Two protons and three neutrons in the 0f7/2 shell with a Gaussian force: bounds on the lowest I = 3/2, T = 1/2 level

Two protons and three neutrons occupy one j = 7/2 orbit, a finite basis of 16 states, as in the simplest model of ⁴⁵Ti on a ⁴⁰Ca core. In MeV,
H = −2 n₀ − 1.46 n₁ − 1.5 n₂ − 1.59 n₃ − 0.9 n₄ − 1.82 n₅ − 0.44 n₆ − 3.05 n₇,
where n_J counts the pairs of angular momentum J = 0, …, 7 (isospin 1 for even J, 0 for odd). The pair energies come, scaled and rounded, from an attraction ∝ exp(−r²/μ²) that acts only in even partial waves, with μ = 2 in units of the oscillator length. Bound E, the lowest of the six levels with total spin I = 3/2 and isospin T = 1/2.

Bounds are rounded outwards (lower ones down, upper ones up), and the certificate's collected terms down. Gaps and percentages come from the printed numbers.

⟨H⟩ depends only on the mean n_J ≥ 0, so minimizing it under any conditions that every state obeys bounds E from below. There are 5·4/2 = 10 pairs, so E ≥ 10·(−3.05) = −30.5. Written as a sum over pairs, T² fixes Y = n₀ + n₂ + n₄ + n₆ at T(T + 1)/2 + 3·5·3/8 = 6. Likewise I² fixes X = 2 n₁ + 6 n₂ + 12 n₃ + 20 n₄ + 30 n₅ + 42 n₆ + 56 n₇ at I(I + 1) + 5·3·j(j + 1) = 15/4 + 945/4 = 240. These sum rules give −23.61, at n₀ = 118/21, n₆ = 8/21 and n₇ = 4.

The square of the rank-k multipole operator (k = 2, …, 7) can't be negative. Recoupled into pairs, it is G_k = 5 + 2 Σ R_k(J) n_J ≥ 0, with R_k(J) = −8(−1)^J{7/2 7/2 J; 7/2 7/2 k} (a 6j symbol). The isovector one (k ≥ 1) is G′_k = 15 + 2 (Σ_(J even) − 3 Σ_(J odd)) R_k(J) n_J ≥ 0. The SO(5) quasi-spin Casimir gives n₀ = [(5 − v)(17 − v)/4 + t(t + 1) − 3/4]/8 at seniority v and reduced isospin t. State counting allows (v, t) = (3, 3/2), (3, 1/2) and (5, 1/2), with n₀ = 5/4, 7/8 and 0, so n₀ ≤ 5/4.

Of these 14 inequalities the minimum violates six. Each step imposes the violated one that raises the bound most. Only the closest runners-up are named, and bounds come from the unrounded minima.
1. G′₁ = 15 − (126 n₀ − 354 n₁ + 102 n₂ − 234 n₃ + 46 n₄ − 18 n₅ − 42 n₆ + 294 n₇)/63 is −14.7 there. Imposing G′₁ ≥ 0 gives E ≥ −19.77, at n₀ ≈ 4.25, n₁ ≈ 1.07, n₆ ≈ 1.75 and n₇ ≈ 2.93. In its place, G₇ (which was −6.2) would give −20.60, n₀ ≤ 5/4 would give −21.46 and G₃ (which was −4.9) would give −22.79.
2. Imposing n₀ ≤ 5/4 gives E ≥ −18.80, at n₀ = 5/4, n₁ ≈ 1.068, n₂ ≈ 3.495, n₆ ≈ 1.255 and n₇ ≈ 2.932. In its place, G₃ (which was −5.4) would give −19.09, G₇ (which was −1.8) would give −19.12 and G₅ (which was −3.9) would give −19.38.
Now all 14 hold. For a certificate, subtract the conditions with rounded multipliers, collect terms, and give all 10 pairs the lowest coefficient:
H ≥ H − 0.2319 G′₁ − 0.3233 (5/4 − n₀) − 1.579 (Y − 6) − 0.01472 (X − 240)
≥ 9.1241 − 2.7919 n₀ − 2.7925 n₁ − 2.7919 n₂ − 2.6280 n₃ − 2.6041 n₄ − 2.3279 n₅ − 2.7919 n₆ − 2.7922 n₇
≥ 9.1241 − 10·2.7925 ≥ −18.81. The unrounded certificate, which isn't printed, proves the stronger −18.80.
Leaving out one group at a time, the linear program falls to −20.60 without the G′_k and to −18.97 without seniority, and can spare the even-rank G_k or the odd-rank G_k.

Trial states in this sector bound E from above. One of greatest G₂, with n_J ≈ 0.73, 0.78, 2.29, 0.56, 1.60, 0.81, 1.38, 1.85, gives E ≤ −16.09. The best I = 3/2, T = 1/2 vector in 128 determinants (50 ms), with n_J ≈ 1.05, 0.60, 1.52, 0.49, 2.86, 0.79, 0.57, 2.12, gives E ≤ −16.75. The best vector's excess of 2.06 MeV over −18.81 comes from the certificate's terms (multiplier times value in the unrounded state), led by 0.2319·4.26 for G′₁ (48%), 0.1884·2.86 for n₄ (26%), 0.4646·0.794 for n₅ (18%), 0.1645·0.489 for n₃ (4%) and 0.3233·0.203 for (5/4 − n₀) (3%). The other 1% is rounding and smaller terms.

For O of the form a†a†a† (T1) or a†a†a (T2), the three-body terms of O†O + OO† ≥ 0 cancel, which leaves 37 matrix conditions on the n_J, of size ≤ 8. Step 2 violates nine, above all T2 at rank 9/2 and isospin 1/2. That one implies −27 n₀ + 123 n₁ − 24 n₂ + 175 n₃ + 10 n₄ + 69 n₅ + 35 n₆ − 48 n₇ ≥ 0, where step 2 has −83, and this cut alone gives −18.64. With all 37, a minimum (uncertified) has n_J ≈ 1.25, 0.78, 3.08, 0.58, 0.24, 0.00, 1.43, 2.64.
conditions | E ≥ | gap | time
sum rules | −23.61 | 252% | <1 ms
linear program | −18.80 | 75% | 2 ms
+ T1 | −18.80 | 75% | 30 ms
+ T2 | −18.09 | 49% | 70 ms
Gaps to the upper bound are shares of the 2.72 MeV of binding below −14.03, the mean energy of all T = 1/2 states. So −18.09 ≤ E ≤ −16.75 MeV, with the lower bound from the T2 row, whose own certificate isn't printed.

For 5 nucleons and I = 3/2, each isospin has its own value of Y, and so its own two lower bounds and upper bound:
T | levels | linear program | + T1, T2 | E ≤
1/2 | 6 | −18.80 | −18.09 | −16.75
3/2 | 4 | −16.23 | −15.03 | −13.34
5/2 | 1 | −9.57 | −9.40 | −8.91
This proves that T = 1/2 lies lowest, by at least 1.72 MeV.